Building Bazley's bound for ¹Σ⁺, ³Σ⁺ and ³Π in BeHeH⁵⁺ (line, R = 2 bohr)

Two electrons move in the continuum around fixed nuclei: Be, H and He lie on a line in that order, with spacing R, where R = 2. In atomic units Ĥ = h₁ + h₂ + 1/r₁₂, with h = −∇²/2 − 4/r_Be − 1/r_H − 2/r_He. Energies omit the nuclear repulsion, 2/2 + 4/2 + 8/4 = 5. The point group is C∞v, of whose rotations about the z axis only multiples of 45° are used to sort the states. In each of the sectors ¹Σ⁺ (totally symmetric), ³Σ⁺ and ³Π (transforming like x), the levels are E₀ ≤ E₁ ≤ …, with each multiplet counted once. Which configurations carry the lower bound on E₀?

Bounds are rounded outwards (lower ones down, upper ones up), and M's diagonal is rounded up with a margin. Gaps and percentages come from the printed numbers.

The states of h below −1.07 are counted by the eigenvalues above 1 of its Birman–Schwinger kernel. Expanding that in 1950 Sturmians, with a bound on the rest, shows that eigenvalue number 32 is at most 0.975, so there are only 31: 11×σ + 6×π + 3×δ + φ. Gaussian orbitals |i⟩ approximate those, and 2×π + 5×σ more, marked °, allow for correlation. Bounds on their residuals prove h ≥ Σ eᵢ|i⟩⟨i| − 1.07(1 − P), where P projects on all 40. These are the main ones used below, with their radius about the centre of charge, their mean inverse distance from each kind of centre (which shows where they sit) and their e:

orbital | √⟨r²⟩ | ⟨1/r_Be⟩ | ⟨1/r_H⟩ | ⟨1/r_He⟩ | e
1σ | 1.49 | 4.00 | 0.50 | 0.25 | −9.015
2σ | 2.01 | 0.47 | 0.87 | 1.19 | −3.629
3σ | 1.99 | 0.62 | 0.76 | 1.13 | −3.414
1π | 1.83 | 1.00 | 0.49 | 0.26 | −2.973
4σ | 2.4 | 1.04 | 0.37 | 0.21 | −2.786
2π | 2.2 | 0.45 | 0.59 | 0.45 | −2.106
4π | 3.3 | 0.48 | 0.33 | 0.23 | −1.581
7σ | 3.7 | 0.28 | 0.37 | 0.54 | −1.569
8σ | 4.0 | 0.49 | 0.26 | 0.17 | −1.462
9σ | 3.1 | 0.45 | 0.52 | 0.52 | −1.366
5π | 3.9 | 0.31 | 0.36 | 0.29 | −1.265
7π° | 2.4 | 1.01 | 0.49 | 0.25 | −0.831
8π° | 2.1 | 1.89 | 0.47 | 0.25 | −0.465
13σ° | 2.2 | 1.15 | 1.92 | 0.61 | −0.400
14σ° | 2.3 | 2.18 | 0.48 | 0.25 | −0.319
15σ° | 2.7 | 0.67 | 0.91 | 2.56 | −0.161
16σ° | 2.1 | 2.64 | 0.78 | 1.02 | 0.399

Without repulsion a configuration has its bare energy, the sum of its e. A state with an electron outside P is only known to lie above −9.015 − 1.07 = −10.085, a ceiling on every bound from these orbitals. Bazley's projection restores part of the repulsion: by Cauchy–Schwarz, 1/r₁₂ is at least the operator that is (Q r₁₂ Q)⁻¹ on a set Q of configurations and 0 elsewhere, so that replacement lowers every level. A bound is set either by an eigenvalue of the matrix inside Q or by something left outside. Q starts from the lowest configuration. Each later step adds the lowest one outside if that holds the bound down, and otherwise the one that gains most at that step. The first few give a certificate: with their bare energies D on a diagonal and a rounded matrix M ≥ Q r₁₂ Q, completing squares in D + M⁻¹ − x leaves as many negative ones as there are eigenvalues below x. That is done with the exact M⁻¹ and shown rounded, without terms under 0.0005, and rounding M and x can leave it a little below the table's row for the same configurations. The conclusions use each table's last row, and not these short certificates.

¹Σ⁺ has 16·17/2 (σ⊗σ) + 8·9/2 (π⊗π) + 3·4/2 (δ⊗δ) + 1·2/2 (φ⊗φ) = 179 configurations. From above, 128 correlated Gaussians give −15.6596, which leaves 2.3704 to recover from bare (1σ)².

added to Q | its bare energy | bound set by | E₀ ≥ | recovered
(1σ)² | −9.015 − 9.015 = −18.030 | Q's matrix | −16.200 | 77.2%
1σ 4σ | −9.015 − 2.786 = −11.801 | Q's matrix | −16.168 | 78.6%
1σ 16σ° | −9.015 + 0.399 = −8.616 | Q's matrix | −16.150 | 79.3%
1σ 14σ° | −9.015 − 0.319 = −9.334 | Q's matrix | −16.134 | 80.0%
1σ 8σ | −9.015 − 1.462 = −10.477 | Q's matrix | −16.114 | 80.8%
1σ 13σ° | −9.015 − 0.400 = −9.415 | Q's matrix | −16.089 | 81.9%
1σ 15σ° | −9.015 − 0.161 = −9.176 | Q's matrix | −16.072 | 82.6%
all 179 |  | Q's matrix | −15.900 | 89.9%

For the first three, with x = −16.152:

rows of M | rows of M⁻¹, to four decimals | diagonal of D + M⁻¹ − x
0.547  −0.125  −0.094 | 1.8859  0.1756  0.1025 | 0.0079
−0.125  1.390  −0.082 | 0.1756  0.7376  0.0412 | 5.0886
−0.094  −0.082  1.870 | 0.1025  0.0412  0.5417 | 8.0777

The quadratic form is about 8.078(v₃ + 0.013v₁ + 0.005v₂)² + 5.088(v₂ + 0.034v₁)² + 0.0006v₁². Outside Q nothing is below 1σ 2σ at −12.644, so E₀ ≥ −16.152, against the table's −16.150.

³Σ⁺ has 16·15/2 (σ⊗σ) + 8·7/2 (π⊗π) + 3·2/2 (δ⊗δ) = 151 configurations. From above, 256 correlated Gaussians give −12.3043, which leaves 0.3397 to recover from bare 1σ 2σ.

added to Q | its bare energy | bound set by | E₀ ≥ | recovered
1σ 2σ | −9.015 − 3.629 = −12.644 | 1σ 3σ | −12.429 | 63.3%
1σ 3σ | −9.015 − 3.414 = −12.429 | Q's matrix | −12.323 | 94.5%
1σ 7σ | −9.015 − 1.569 = −10.584 | Q's matrix | −12.323 | 94.5%
1σ 9σ | −9.015 − 1.366 = −10.381 | Q's matrix | −12.323 | 94.5%
2σ 4σ | −3.629 − 2.786 = −6.415 | Q's matrix | −12.322 | 94.8%
2σ 14σ° | −3.629 − 0.319 = −3.948 | Q's matrix | −12.322 | 94.8%
2σ 3σ | −3.629 − 3.414 = −7.043 | Q's matrix | −12.322 | 94.8%
all 151 |  | Q's matrix | −12.320 | 95.4%

For the first three, with x = −12.324:

rows of M | rows of M⁻¹, to four decimals | diagonal of D + M⁻¹ − x
2.94  −1.12  0.11 | 0.4057  0.1721  −0.0004 | 0.0857
−1.12  2.64  −0.25 | 0.1721  0.4538  0.0214 | 0.3488
0.11  −0.25  4.42 | −0.0004  0.0214  0.2275 | 1.9675

The quadratic form is about 1.967(v₃ + 0.011v₂)² + 0.349(v₂ + 0.494v₁)² + 0.0008v₁². Outside Q nothing is below 1σ 4σ at −11.801, so E₀ ≥ −12.324, against the table's −12.323. Ignoring everything outside Q, 1σ 2σ alone, with its own ⟨r₁₂⟩, would give the false −12.644 + 1/2.929 ≈ −12.303.

³Π has 16·8 (σ⊗π) + 8·3 (π⊗δ) + 3·1 (δ⊗φ) = 155 configurations. From above, 256 correlated Gaussians give −11.1501, which leaves 0.8379 to recover from bare 1σ 1π.

added to Q | its bare energy | bound set by | E₀ ≥ | recovered
1σ 1π | −9.015 − 2.973 = −11.988 | Q's matrix | −11.242 | 89.0%
1σ 4π | −9.015 − 1.581 = −10.596 | Q's matrix | −11.228 | 90.7%
1σ 8π° | −9.015 − 0.465 = −9.480 | Q's matrix | −11.220 | 91.7%
1σ 7π° | −9.015 − 0.831 = −9.846 | Q's matrix | −11.211 | 92.7%
1σ 2π | −9.015 − 2.106 = −11.121 | Q's matrix | −11.208 | 93.1%
1π 4σ | −2.973 − 2.786 = −5.759 | Q's matrix | −11.204 | 93.6%
1σ 5π | −9.015 − 1.265 = −10.280 | Q's matrix | −11.201 | 93.9%
all 155 |  | Q's matrix | −11.179 | 96.6%

For the first three, with x = −11.22:

rows of M | rows of M⁻¹, to four decimals | diagonal of D + M⁻¹ − x
1.341  −0.336  −0.138 | 0.7836  0.1055  0.1110 | 0.0156
−0.336  2.818  −0.306 | 0.1055  0.3786  0.1031 | 1.0026
−0.138  −0.306  1.265 | 0.1110  0.1031  0.8276 | 2.5676

The quadratic form is about 2.568(v₃ + 0.043v₁ + 0.040v₂)² + 0.998(v₂ + 0.101v₁)² + 0.0005v₁². Outside Q nothing is below 1σ 2π at −11.121, so E₀ ≥ −11.22.

Taking out of the full Q every configuration with an orbital of one symmetry lowers the bounds by:

orbitals | ¹Σ⁺ | ³Σ⁺ | ³Π
σ | 2.130 (to bare (1σ)²) | 0.324 (to bare 1σ 2σ) | 0.809 (to bare 1σ 1π)
π | 0.047 | under 0.001 | 0.809 (to bare 1σ 1π)
δ | under 0.001 | under 0.001 | 0.003
φ | under 0.001 | unused | under 0.001

The full bounds took 20 s. In the vector that attains each (uncertified), the slack comes from the projected repulsion and from replacing h by e. Those two parts reach from the unrounded bound up to that vector's own true energy, and so need not add up to the gap to the Gaussians' upper bound. That gap is also given relative to the ionization energy (the ion's ground energy, from a separate trial function, less this level's upper bound: −9.001 + 15.659 = 6.658 for ¹Σ⁺, −9.001 + 12.304 = 3.303 for ³Σ⁺, −9.001 + 11.150 = 2.149 for ³Π).

sector | leading weights | true − projected repulsion | ⟨h₁ + h₂⟩ − bare | gap
¹Σ⁺ | (1σ)² 0.989, 1σ 4σ 0.0031 | 2.2674 − 2.0479 = 0.2195 | 0.0428 | 0.2404 (3.6%)
³Σ⁺ | 1σ 2σ 0.795, 1σ 3σ 0.203 | 0.2810 − 0.2803 = 0.0007 | 0.0149 | 0.0157 (0.48%)
³Π | 1σ 1π 0.928, 1σ 2π 0.048, 1σ 4π 0.016 | 0.7420 − 0.7286 = 0.0134 | 0.0257 | 0.0289 (1.3%)